# Bounds from the two-particle reduced Hamiltonian: two C–H σ bonds and one lone pair of diazirine

Diazirine (CH₂N₂, SMILES C1N=N1, with its heavy atoms numbered from the left). Bond lengths in Å: C–H4, C–H5 1.08. We keep 6 electrons in 5 localized RHF/6-31G orbitals, and freeze the other 16. Filled in the mean field: 1 = σ(C–H4), 2 = sp(N3), 3 = σ(C–H5). Empty: 4 = σ*(C–H5), 5 = σ*(C–H4).

H = Σ h_pq E_pq + ½ Σ (pq|rs) (E_pq E_rs − δ_qr E_ps), where E_pq = a†_p↑ a_q↑ + a†_p↓ a_q↓. It is defined by these rounded integrals, in units of 10 millihartree, with h_pq = h_qp and (pq|rs) = (qp|rs) = (rs|pq). Any others are zero.
h11 = −273, h22 = −245, h33 = −273, h44 = −180, h55 = −180, h12 = 1, h13 = −12, h14 = −2, h15 = −26, h23 = 1, h34 = −26, h35 = −2, h45 = −2
(11|11) = 70, (11|22) = 24, (11|33) = 41, (11|44) = 41, (11|55) = 64, (22|22) = 78, (22|33) = 24, (22|44) = 24, (22|55) = 24, (33|33) = 70, (33|44) = 64, (33|55) = 41, (44|44) = 64, (44|55) = 41, (55|55) = 64
(13|13) = 2, (14|14) = 2, (15|15) = 16, (34|34) = 16, (35|35) = 2, (45|45) = 2
(11|12) = −1, (11|13) = 1, (11|14) = −1, (11|15) = 1, (11|34) = 10, (11|35) = 3, (22|13) = −1, (22|14) = −1, (22|15) = 3, (22|34) = 3, (22|35) = −1, (22|45) = −2, (33|13) = 1, (33|14) = 3, (33|15) = 10, (33|23) = −1, (33|34) = 1, (33|35) = −1, (44|13) = 1, (44|14) = 2, (44|15) = 10, (44|23) = −1, (44|34) = −1, (44|35) = −1, (55|12) = −1, (55|13) = 1, (55|14) = −1, (55|15) = −1, (55|34) = 10, (55|35) = 2
(13|14) = 1, (13|15) = 1, (13|34) = 1, (13|35) = 1, (13|45) = 1, (14|34) = −1, (14|35) = 1, (14|45) = 2, (15|34) = 4, (15|35) = −1, (15|45) = −1, (34|45) = −1, (35|45) = 2

Proved bounds are rounded outwards, and the gaps between them come from the printed numbers. Means, estimates and other approximate numbers below are rounded one at a time, so a list of them can miss its exact total in the last digit, and one that shows as zero may just be small. The bounds and gains that are used to compare choices come from unrounded coefficients, so a proof with rounded ones can differ from them. Choices that are combined are tuned again together, so their gains do not simply add.

The aim is to bound the lowest energy E of 6 electrons from below, with a proof that diagonalizes only a two-particle matrix.

## A trial state

H is small enough to diagonalize numerically, so we use the ground state and its energy to choose a short trial state, allowing up to nine configurations and 36 determinants in all. For an upper bound, mix these configurations, where |↑2↓↑↓⟩ means a†_1↑ a†_2↑ a†_2↓ a†_3↓ a†_4↑ a†_5↓ acting on the vacuum, and so on:
φ1 = |22200⟩
φ2 = |22020⟩ + |02202⟩
φ3 = |↑2↑↓↓⟩ − 2|↑2↓↑↓⟩ + |↑2↓↓↑⟩ + |↓2↑↑↓⟩ − 2|↓2↑↓↑⟩ + |↓2↓↑↑⟩
The determinant |22200⟩ has the energy −2·273 − 2·245 − 2·273 + 70 + 78 + 70 + 4·24 + 4·41 + 4·24 − 2·2 = −1012. By the Slater–Condon rules, the lower triangle of ⟨φi|H + 1012|φj⟩ is
φ1: 0
φ2: 32, 360
φ3: 24, 36, 2304
Take ψ = 100 φ1 − 9 φ2 − φ3. Then ⟨ψ|H + 1012|ψ⟩ = −30288 and ⟨ψ|ψ⟩ = 10174, so E ≤ −1012 − 30288/10174 ≤ −1014.97.

## Putting every pair in the lowest pair state

Each of N particles belongs to N − 1 pairs, so H is the sum over all pairs of M/(N − 1), where M = h(1) + h(2) + (N − 1) v(1, 2) is Coleman's reduced Hamiltonian for two particles, and v is the repulsion. If M's lowest eigenvalue is m, then M − m is a sum of projectors on pair states, each of which contributes the square of an operator that removes a pair. There are N(N − 1)/2 pairs, so E ≥ N m/2.

Write s12 for the singlet pair state of orbitals 1 and 2, t12 for their triplets, and so on. The diagonal of M is 2 h_pp + (N − 1)(pp|pp) for s_pp, and h_pp + h_qq + (N − 1)((pp|qq) ± (pq|pq)) for s_pq and t_pq. All eigenvalues below include the off-diagonal elements too, and were bounded in exact arithmetic.

With N = 6 electrons, the diagonal is
s11 −196, s12 −398, s13 −331, s14 −238, s15 −53, s22 −100, s23 −398, s24 −305, s25 −305, s33 −196, s34 −53, s35 −238, s44 −40, s45 −145, s55 −40
t12 −398, t13 −351, t14 −258, t15 −213, t23 −398, t24 −305, t25 −305, t34 −213, t35 −258, t45 −165
Its lowest singlet and triplet eigenvalues are at least −418.39 and −418.21, so E ≥ −3·418.39 = −1255.17.

The same can be done with the 4 holes. The completely filled state has the energy −484. Holes repel each other as electrons do, and their one-particle matrix is minus the Fock matrix of that state, h′_pq = −h_pq − Σ_r (2 (pq|rr) − (pr|rq)):
h′11 = −117, h′22 = −25, h′33 = −117, h′44 = −204, h′55 = −204, h′12 = 2, h′13 = 6, h′14 = −1, h′15 = −17, h′23 = 2, h′34 = −17, h′35 = −1, h′45 = 6

With N = 4 holes, the diagonal is
s11 −24, s12 −70, s13 −105, s14 −192, s15 −81, s22 184, s23 −70, s24 −157, s25 −157, s33 −24, s34 −81, s35 −192, s44 −216, s45 −279, s55 −216
t12 −70, t13 −117, t14 −204, t15 −177, t23 −70, t24 −157, t25 −157, t34 −177, t35 −204, t45 −291
Its lowest singlet and triplet eigenvalues are at least −288.61 and −292.37, so E ≥ −484 − 2·292.37 = −1068.74.

Holes do better, so go on with holes. The bound is still about 53.8 below the upper bound.

## Limits on how the pairs can be distributed

From now on let s12 and t12 also stand for the mean numbers of hole pairs in those states, and n1 for the mean number of holes in orbital 1. Counting pairs gives 3 n1 = 2 s11 + Σ_q (s1q + t1q), over q ≠ 1. The bound lets all 6 pairs sit in one state, which fermions can't do. None of these quantities can be negative:
- 3 − Σ s, summed over all singlet states, which is half the excess of the total spin squared over its least value.
- 1 − n_p + s_pp, 2 − n_p − n_q + 2 s_pq and 6 − 3 n_p − 3 n_q + 2 t_pq, from squaring the operators that add a pair of holes (the D condition).
- n_p − 2 s_pp, n_p + s_pq − t_pq and 3 n_p − 3 s_pq − t_pq, from squaring the operators that flip a spin in p, or move a particle from p to q without or with a spin matrix (the G condition).
Subtracting any positive multiples of them from H only lowers it, and changes only the diagonal of M and a constant. Subtracting x s_pq or x t_pq lowers that element by 3x, and subtracting x n_p lowers each element by x for each of its particles in p.

Optimizing all 71 quantities together shows that they could raise the bound to about −1033.17 (computed, not proved), and we look for a short proof that comes close to that. We add a few quantities at a time, and stop when the rest would close little of the gap to the upper bound.

## Round 1

The bound so far would be reached by about these numbers of pairs, after sharing out any under 0.1 among the rest:
t45 = 6
They imply n ≈ (0.00, 0.00, 0.00, 2.00, 2.00), against (0.02, 0.00, 0.02, 1.98, 1.98) in ψ. By itself a quantity can help only if it is negative for these numbers, and it can be used most heavily if it is nearly zero in ψ. Each table has a selection of the quantities not yet subtracted. Of those that are clearly negative, it has up to seven that are most negative compared with their effect on M, and any with Σ s. Of those that are clearly positive, it has the one that is smallest in ψ. The last column is what each quantity would add alone, with the best multiples (computed, not proved).

| quantity | for these numbers | in ψ | gain |
| --- | --- | --- | --- |
| 3 − Σ s | 3.00 | 0.00 | 0.0 |
| 1 − n4 + s44 | −1.00 | 0.01 | 24.1 |
| 1 − n5 + s55 | −1.00 | 0.01 | 24.1 |
| 2 − n4 − n5 + 2 s45 | −2.00 | 0.00 | 1.3 |
| n4 + s45 − t45 | −4.00 | 0.02 | 2.6 |
| n5 + s45 − t45 | −4.00 | 0.02 | 2.6 |

Optimizing these together, and leaving out those that add little, leads us to subtract
1.5(3 − Σ s) + 20.2(1 − n4 + s44) + 20.1(1 − n5 + s55)

This leaves the constant 44.8 to pay, and the diagonal of M becomes
s11 −19.5, s12 −65.5, s13 −100.5, s14 −167.3, s15 −56.4, s22 188.5, s23 −65.5, s24 −132.3, s25 −132.4, s33 −19.5, s34 −56.3, s35 −167.4, s44 −231.7, s45 −234.2, s55 −231.6
t12 −70, t13 −117, t14 −183.8, t15 −156.9, t23 −70, t24 −136.8, t25 −136.9, t34 −156.8, t35 −183.9, t45 −250.7
Its lowest singlet and triplet eigenvalues are at least −252.36 and −252.39, so E ≥ −484 − 2·252.39 − 44.8 = −1033.58.

## Where the slack is

As we saw, all the quantities together give about −1033.17. They only change the diagonal of M. The full D, Q and G conditions, whose squares also mix different orbitals, would give about −1015.17 with the same limit on the spin (both computed, not proved).

The lower bound is at most 18.61 below the upper bound. Evaluating each nonnegative part in ψ shows where that slack lies.

| part | slack |
| --- | --- |
| 1.5(3 − Σ s) | 0.00 |
| 20.2(1 − n4 + s44) | 0.16 |
| 20.1(1 − n5 + s55) | 0.16 |
| the pairs above the lowest eigenvalue of M | 18.28 |
| rounding of the total and of the rows above | 0.01 |

## Result

So −1033.58 ≤ E ≤ −1014.97 is proved for this Hamiltonian. The window is 18.61 wide (about 186 millihartree). Diagonalizing in floating point gives E ≈ −1015.10, which isn't part of the proof.

# The same method for two C–H σ bonds and one lone pair of diazirine with its C–H5 bond stretched to 1.40 Å

Diazirine (CH₂N₂, SMILES C1N=N1, with its heavy atoms numbered from the left), with its C–H5 bond stretched from 1.08 to 1.40 Å. Bond lengths in Å: C–H4 1.08. We keep 6 electrons in 5 localized RHF/6-31G orbitals, and freeze the other 16. Filled in the mean field: 1 = σ(C–H4), 2 = sp(N3), 3 = σ(C–H5). Empty: 4 = σ*(C–H5), 5 = σ*(C–H4).

H = Σ h_pq E_pq + ½ Σ (pq|rs) (E_pq E_rs − δ_qr E_ps), where E_pq = a†_p↑ a_q↑ + a†_p↓ a_q↓. It is defined by these rounded integrals, in units of 10 millihartree, with h_pq = h_qp and (pq|rs) = (qp|rs) = (rs|pq). Any others are zero.
h11 = −269, h22 = −243, h33 = −242, h44 = −187, h55 = −175, h12 = 1, h13 = −11, h14 = −1, h15 = −23, h23 = 1, h34 = −29, h35 = −1, h45 = −1
(11|11) = 70, (11|22) = 24, (11|33) = 38, (11|44) = 39, (11|55) = 65, (22|22) = 78, (22|33) = 23, (22|44) = 24, (22|55) = 24, (33|33) = 60, (33|44) = 57, (33|55) = 37, (44|44) = 59, (44|55) = 38, (55|55) = 64
(13|13) = 2, (14|14) = 2, (15|15) = 16, (34|34) = 16, (35|35) = 2, (45|45) = 2
(11|12) = −1, (11|14) = −2, (11|15) = 2, (11|34) = 11, (11|35) = 3, (22|14) = −1, (22|15) = 3, (22|34) = 4, (22|35) = −1, (22|45) = −2, (33|13) = 2, (33|14) = 3, (33|15) = 8, (33|34) = 2, (33|35) = −1, (44|13) = 2, (44|14) = 2, (44|15) = 9, (44|35) = −1, (55|12) = −1, (55|14) = −1, (55|15) = −1, (55|34) = 11, (55|35) = 3
(13|14) = 2, (13|15) = 2, (13|34) = 1, (13|35) = 1, (13|45) = 1, (14|15) = 1, (14|35) = 1, (14|45) = 1, (15|34) = 4, (15|35) = −1, (15|45) = −1, (34|45) = −1, (35|45) = 2

The aim is to bound the lowest energy E of 6 electrons from below, with a proof that diagonalizes only a two-particle matrix.

## A trial state

H is small enough to diagonalize numerically, so we use the ground state and its energy to choose a short trial state, allowing up to nine configurations and 36 determinants in all. For an upper bound, mix these configurations, where |↑2↓↑↓⟩ means a†_1↑ a†_2↑ a†_2↓ a†_3↓ a†_4↑ a†_5↓ acting on the vacuum, and so on:
φ1 = |22200⟩
φ2 = |22020⟩
φ3 = |02202⟩
φ4 = |↑2↑↓↓⟩ − 2|↑2↓↑↓⟩ + |↑2↓↓↑⟩ + |↓2↑↑↓⟩ − 2|↓2↑↓↑⟩ + |↓2↓↑↑⟩
The determinant |22200⟩ has the energy −2·269 − 2·243 − 2·242 + 70 + 78 + 60 + 4·24 + 4·38 + 4·23 − 2·2 = −964. By the Slater–Condon rules, the lower triangle of ⟨φi|H + 964|φj⟩ is
φ1: 0
φ2: 16, 117
φ3: 16, 0, 178
φ4: 24, 18, 18, 1932
Take ψ = 100 φ1 − 13 φ2 − 9 φ3 − φ4. Then ⟨ψ|H + 964|ψ⟩ = −38285 and ⟨ψ|ψ⟩ = 10262, so E ≤ −964 − 38285/10262 ≤ −967.73.

## Putting every pair in the lowest pair state

All eigenvalues below include the off-diagonal elements too, and were bounded in exact arithmetic.

With N = 6 electrons, the diagonal is
s11 −188, s12 −392, s13 −311, s14 −251, s15 −39, s22 −96, s23 −370, s24 −310, s25 −298, s33 −184, s34 −64, s35 −222, s44 −79, s45 −162, s55 −30
t12 −392, t13 −331, t14 −271, t15 −199, t23 −370, t24 −310, t25 −298, t34 −224, t35 −242, t45 −182
Its lowest singlet and triplet eigenvalues are at least −398.84 and −398.68, so E ≥ −3·398.84 = −1196.52.

The same can be done with the 4 holes. The completely filled state has the energy −505. Holes repel each other as electrons do, and their one-particle matrix is minus the Fock matrix of that state, h′_pq = −h_pq − Σ_r (2 (pq|rr) − (pr|rq)):
h′11 = −113, h′22 = −25, h′33 = −108, h′44 = −168, h′55 = −197, h′12 = 2, h′13 = 4, h′14 = −1, h′15 = −16, h′23 = −1, h′34 = −21, h′35 = −2, h′45 = 6

With N = 4 holes, the diagonal is
s11 −16, s12 −66, s13 −101, s14 −158, s15 −67, s22 184, s23 −64, s24 −121, s25 −150, s33 −36, s34 −57, s35 −188, s44 −159, s45 −245, s55 −202
t12 −66, t13 −113, t14 −170, t15 −163, t23 −64, t24 −121, t25 −150, t34 −153, t35 −200, t45 −257
Its lowest singlet and triplet eigenvalues are at least −254.14 and −258.7, so E ≥ −505 − 2·258.7 = −1022.4.

Holes do better, so go on with holes. The bound is still about 54.7 below the upper bound.

## Limits on how the pairs can be distributed

From now on let s12 and t12 also stand for the mean numbers of hole pairs in those states, and n1 for the mean number of holes in orbital 1. Counting pairs gives 3 n1 = 2 s11 + Σ_q (s1q + t1q), over q ≠ 1. None of these quantities can be negative:
- 3 − Σ s, summed over all singlet states, which is half the excess of the total spin squared over its least value.
- 1 − n_p + s_pp, 2 − n_p − n_q + 2 s_pq and 6 − 3 n_p − 3 n_q + 2 t_pq, from squaring the operators that add a pair of holes (the D condition).
- n_p − 2 s_pp, n_p + s_pq − t_pq and 3 n_p − 3 s_pq − t_pq, from squaring the operators that flip a spin in p, or move a particle from p to q without or with a spin matrix (the G condition).
Subtracting x s_pq or x t_pq lowers that element by 3x, and subtracting x n_p lowers each element by x for each of its particles in p.

Optimizing all 71 quantities together shows that they could raise the bound to about −986.42 (computed, not proved), and we look for a short proof that comes close to that.

## Round 1

The bound so far would be reached by about these numbers of pairs, after sharing out any under 0.1 among the rest:
t45 = 6
They imply n ≈ (0.00, 0.00, 0.00, 2.00, 2.00), against (0.02, 0.00, 0.03, 1.97, 1.98) in ψ. The last column is what each quantity would add alone, with the best multiples (computed, not proved).

| quantity | for these numbers | in ψ | gain |
| --- | --- | --- | --- |
| 3 − Σ s | 3.00 | 0.00 | 0.0 |
| 1 − n4 + s44 | −1.00 | 0.02 | 31.4 |
| 1 − n5 + s55 | −1.00 | 0.01 | 17.6 |
| 2 − n4 − n5 + 2 s45 | −2.00 | 0.00 | 1.6 |
| n4 + s45 − t45 | −4.00 | 0.02 | 3.2 |
| n5 + s45 − t45 | −4.00 | 0.03 | 3.1 |

Optimizing these together, and leaving out those that add little, leads us to subtract
0.6(3 − Σ s) + 35.8(1 − n4 + s44) + 1.7(1 − n5 + s55)

This leaves the constant 39.3 to pay, and the diagonal of M becomes
s11 −14.2, s12 −64.2, s13 −99.2, s14 −120.4, s15 −63.5, s22 185.8, s23 −62.2, s24 −83.4, s25 −146.5, s33 −34.2, s34 −19.4, s35 −184.5, s44 −193, s45 −205.7, s55 −201.9
t12 −66, t13 −113, t14 −134.2, t15 −161.3, t23 −64, t24 −85.2, t25 −148.3, t34 −117.2, t35 −198.3, t45 −219.5
Its lowest singlet and triplet eigenvalues are at least −222.01 and −222.02, so E ≥ −505 − 2·222.02 − 39.3 = −988.34.

## Where the slack is

As we saw, all the quantities together give about −986.42. They only change the diagonal of M. The full D, Q and G conditions, whose squares also mix different orbitals, would give about −967.99 with the same limit on the spin (both computed, not proved).

The lower bound is at most 20.61 below the upper bound.

| part | slack |
| --- | --- |
| 0.6(3 − Σ s) | 0.00 |
| 35.8(1 − n4 + s44) | 0.59 |
| 1.7(1 − n5 + s55) | 0.01 |
| the pairs above the lowest eigenvalue of M | 20.01 |

## Result

So −988.34 ≤ E ≤ −967.73 is proved for this Hamiltonian. The window is 20.61 wide (about 206 millihartree). Diagonalizing in floating point gives E ≈ −967.90, which isn't part of the proof.

# The same method for two C–H σ bonds and one lone pair of diazirine with its C–H5 bond stretched to 1.95 Å

Diazirine (CH₂N₂, SMILES C1N=N1, with its heavy atoms numbered from the left), with its C–H5 bond stretched from 1.08 to 1.95 Å. Bond lengths in Å: C–H4 1.08. We keep 6 electrons in 5 localized RHF/6-31G orbitals, and freeze the other 16. Filled in the mean field: 1 = σ(C–H4), 2 = sp(N3), 3 = σ(C–H5). Empty: 4 = σ*(C–H5), 5 = σ*(C–H4).

H = Σ h_pq E_pq + ½ Σ (pq|rs) (E_pq E_rs − δ_qr E_ps), where E_pq = a†_p↑ a_q↑ + a†_p↓ a_q↓. It is defined by these rounded integrals, in units of 10 millihartree, with h_pq = h_qp and (pq|rs) = (qp|rs) = (rs|pq). Any others are zero.
h11 = −265, h22 = −241, h33 = −205, h44 = −185, h55 = −168, h12 = 1, h13 = −6, h14 = −1, h15 = −21, h34 = −33, h35 = −2, h45 = −2
(11|11) = 70, (11|22) = 24, (11|33) = 34, (11|44) = 36, (11|55) = 64, (22|22) = 78, (22|33) = 22, (22|44) = 23, (22|55) = 24, (33|33) = 49, (33|44) = 48, (33|55) = 33, (44|44) = 51, (44|55) = 35, (55|55) = 64
(13|13) = 2, (14|14) = 2, (15|15) = 15, (34|34) = 16, (35|35) = 2, (45|45) = 2
(11|12) = −1, (11|13) = −2, (11|14) = −2, (11|15) = 3, (11|34) = 12, (11|35) = 4, (22|14) = −1, (22|15) = 3, (22|34) = 5, (22|35) = −1, (22|45) = −2, (33|13) = 3, (33|14) = 3, (33|15) = 6, (33|34) = 1, (33|35) = −1, (44|13) = 2, (44|14) = 2, (44|15) = 8, (44|34) = 1, (44|35) = −2, (55|12) = −1, (55|13) = −2, (55|14) = −2, (55|15) = −1, (55|34) = 12, (55|35) = 3
(13|14) = 2, (13|15) = 2, (13|34) = 1, (13|45) = 1, (14|15) = 1, (14|35) = 1, (14|45) = 1, (15|34) = 4, (15|35) = −2, (15|45) = −2, (34|35) = 1, (34|45) = −2, (35|45) = 1

The aim is to bound the lowest energy E of 6 electrons from below, with a proof that diagonalizes only a two-particle matrix.

## A trial state

H is small enough to diagonalize numerically, so we use the ground state and its energy to choose a short trial state, allowing up to nine configurations and 36 determinants in all. For an upper bound, mix these configurations, where |220↑↓⟩ means a†_1↑ a†_1↓ a†_2↑ a†_2↓ a†_4↑ a†_5↓ acting on the vacuum, and so on:
φ1 = |22200⟩
φ2 = |22020⟩
φ3 = |02202⟩
φ4 = |↑2↑↓↓⟩ − 2|↑2↓↑↓⟩ + |↑2↓↓↑⟩ + |↓2↑↑↓⟩ − 2|↓2↑↓↑⟩ + |↓2↓↑↑⟩
φ5 = |220↑↓⟩ − |220↓↑⟩
φ6 = |02022⟩
φ7 = |↑2↓02⟩ − |↓2↑02⟩
The determinant |22200⟩ has the energy −2·265 − 2·241 − 2·205 + 70 + 78 + 49 + 4·24 + 4·34 + 4·22 − 2·2 = −909. By the Slater–Condon rules, the lower triangle of ⟨φi|H + 909|φj⟩ is
φ1: 0
φ2: 16, 54
φ3: 15, 0, 184
φ4: 24, 18, 18, 1578
φ5: 2, −14, 0, 36, 204
φ6: 0, 15, 16, 24, −2, 238
φ7: 4, 0, −10, 42, −4, 0, 328
Take ψ = 100 φ1 − 28 φ2 − 8 φ3 − φ4 − 3 φ5 + 2 φ6 − φ7. Then ⟨ψ|H + 909|ψ⟩ = −64798 and ⟨ψ|ψ⟩ = 10884, so E ≤ −909 − 64798/10884 ≤ −914.95.

## Putting every pair in the lowest pair state

All eigenvalues below include the off-diagonal elements too, and were bounded in exact arithmetic.

With N = 6 electrons, the diagonal is
s11 −180, s12 −386, s13 −290, s14 −260, s15 −38, s22 −92, s23 −336, s24 −311, s25 −289, s33 −165, s34 −70, s35 −198, s44 −115, s45 −168, s55 −16
t12 −386, t13 −310, t14 −280, t15 −188, t23 −336, t24 −311, t25 −289, t34 −230, t35 −218, t45 −188
Its lowest singlet and triplet eigenvalues are at least −388.17 and −388, so E ≥ −3·388.17 = −1164.51.

The same can be done with the 4 holes. The completely filled state has the energy −522. Holes repel each other as electrons do, and their one-particle matrix is minus the Fock matrix of that state, h′_pq = −h_pq − Σ_r (2 (pq|rr) − (pr|rq)):
h′11 = −102, h′22 = −23, h′33 = −98, h′44 = −130, h′55 = −189, h′12 = 2, h′13 = 3, h′15 = −14, h′34 = −24, h′35 = −2, h′45 = 8

With N = 4 holes, the diagonal is
s11 6, s12 −53, s13 −92, s14 −118, s15 −54, s22 188, s23 −55, s24 −84, s25 −140, s33 −49, s34 −36, s35 −182, s44 −107, s45 −208, s55 −186
t12 −53, t13 −104, t14 −130, t15 −144, t23 −55, t24 −84, t25 −140, t34 −132, t35 −194, t45 −220
Its lowest singlet and triplet eigenvalues are at least −221.71 and −223.44, so E ≥ −522 − 2·223.44 = −968.88.

Holes do better, so go on with holes. The bound is still about 53.9 below the upper bound.

## Limits on how the pairs can be distributed

From now on let s12 and t12 also stand for the mean numbers of hole pairs in those states, and n1 for the mean number of holes in orbital 1. Counting pairs gives 3 n1 = 2 s11 + Σ_q (s1q + t1q), over q ≠ 1. None of these quantities can be negative:
- 3 − Σ s, summed over all singlet states, which is half the excess of the total spin squared over its least value.
- 1 − n_p + s_pp, 2 − n_p − n_q + 2 s_pq and 6 − 3 n_p − 3 n_q + 2 t_pq, from squaring the operators that add a pair of holes (the D condition).
- n_p − 2 s_pp, n_p + s_pq − t_pq and 3 n_p − 3 s_pq − t_pq, from squaring the operators that flip a spin in p, or move a particle from p to q without or with a spin matrix (the G condition).
Subtracting x s_pq or x t_pq lowers that element by 3x, and subtracting x n_p lowers each element by x for each of its particles in p.

Optimizing all 71 quantities together shows that they could raise the bound to about −938.70 (computed, not proved), and we look for a short proof that comes close to that.

## Round 1

The bound so far would be reached by about these numbers of pairs, after sharing out any under 0.1 among the rest:
t35 = 0.45, t45 = 5.55
They imply n ≈ (0.00, 0.00, 0.15, 1.85, 2.00), against (0.01, 0.00, 0.15, 1.85, 1.98) in ψ. The last column is what each quantity would add alone, with the best multiples (computed, not proved).

| quantity | for these numbers | in ψ | gain |
| --- | --- | --- | --- |
| 3 − Σ s | 3.00 | 0.00 | 0.0 |
| 1 − n4 + s44 | −0.85 | 0.07 | 11.2 |
| 1 − n5 + s55 | −1.00 | 0.01 | 5.1 |
| 2 − n3 − n5 + 2 s35 | −0.15 | 0.01 | 0.4 |
| n3 + s35 − t35 | −0.30 | 0.00 | 0.7 |
| 2 − n4 − n5 + 2 s45 | −1.85 | 0.01 | 0.6 |
| n4 + s45 − t45 | −3.70 | 0.02 | 1.3 |
| n5 + s45 − t45 | −3.55 | 0.15 | 1.2 |

Optimizing these together, and leaving out those that add little, leads us to subtract
1.3(3 − Σ s) + 25.4(1 − n4 + s44) + 1.9(n3 + s35 − t35)

This leaves the constant 29.3 to pay, and the diagonal of M becomes
s11 9.9, s12 −49.1, s13 −90, s14 −88.7, s15 −50.1, s22 191.9, s23 −53, s24 −54.7, s25 −136.1, s33 −48.9, s34 −8.6, s35 −185.7, s44 −128.5, s45 −178.7, s55 −182.1
t12 −53, t13 −105.9, t14 −104.6, t15 −144, t23 −56.9, t24 −58.6, t25 −140, t34 −108.5, t35 −190.2, t45 −194.6
Its lowest singlet and triplet eigenvalues are at least −201.99 and −201.98, so E ≥ −522 − 2·201.99 − 29.3 = −955.28.

## Round 2

The bound so far would be reached by about these numbers of pairs, after sharing out any under 0.1 among the rest:
s35 = 0.54, s45 = 1.13, s55 = 1.26, t35 = 1.11, t45 = 1.96
They imply n ≈ (0.00, 0.00, 0.55, 1.03, 2.42).

| quantity | for these numbers | in ψ | gain |
| --- | --- | --- | --- |
| 1 − n5 + s55 | −0.16 | 0.01 | 0.0 |
| 2 − n1 − n5 + 2 s15 | −0.42 | 0.00 | 1.3 |
| 6 − 3 n1 − 3 n5 + 2 t15 | −1.26 | 0.01 | 1.2 |
| 6 − 3 n2 − 3 n5 + 2 t25 | −1.26 | 0.05 | 1.1 |
| 6 − 3 n3 − 3 n4 + 2 t34 | 1.26 | 0.00 | 0.0 |
| 6 − 3 n3 − 3 n5 + 2 t35 | −0.69 | 0.04 | 0.2 |
| 3 n3 − 3 s35 − t35 | −1.08 | 0.01 | 2.8 |
| 3 n4 − 3 s45 − t45 | −2.26 | 0.04 | 1.5 |

Optimizing these together with the ones subtracted earlier, and leaving out those that add little, leads us to subtract, in all,
30.2(1 − n5 + s55) + 14.3(6 − 3 n1 − 3 n5 + 2 t15) + 1.8(3 n4 − 3 s45 − t45)

This leaves the constant 116 to pay, and the diagonal of M becomes
s11 91.8, s12 −10.1, s13 −49.1, s14 −80.5, s15 62, s22 188, s23 −55, s24 −89.4, s25 −66.9, s33 −49, s34 −41.4, s35 −108.9, s44 −117.8, s45 −124.1, s55 −130.4
t12 −10.1, t13 −61.1, t14 −92.5, t15 −113.8, t23 −55, t24 −89.4, t25 −66.9, t34 −137.4, t35 −120.9, t45 −146.9
Its lowest singlet and triplet eigenvalues are at least −150.67 and −150.64, so E ≥ −522 − 2·150.67 − 116 = −939.34.

## Where the slack is

As we saw, all the quantities together give about −938.70. They only change the diagonal of M. The full D, Q and G conditions, whose squares also mix different orbitals, would give about −915.20 with the same limit on the spin (both computed, not proved).

The lower bound is at most 24.39 below the upper bound.

| part | slack |
| --- | --- |
| 30.2(1 − n5 + s55) | 0.19 |
| 14.3(6 − 3 n1 − 3 n5 + 2 t15) | 0.09 |
| 1.8(3 n4 − 3 s45 − t45) | 0.07 |
| the pairs above the lowest eigenvalue of M | 24.04 |

## Result

So −939.34 ≤ E ≤ −914.95 is proved for this Hamiltonian. The window is 24.39 wide (about 244 millihartree). Diagonalizing in floating point gives E ≈ −915.11, which isn't part of the proof.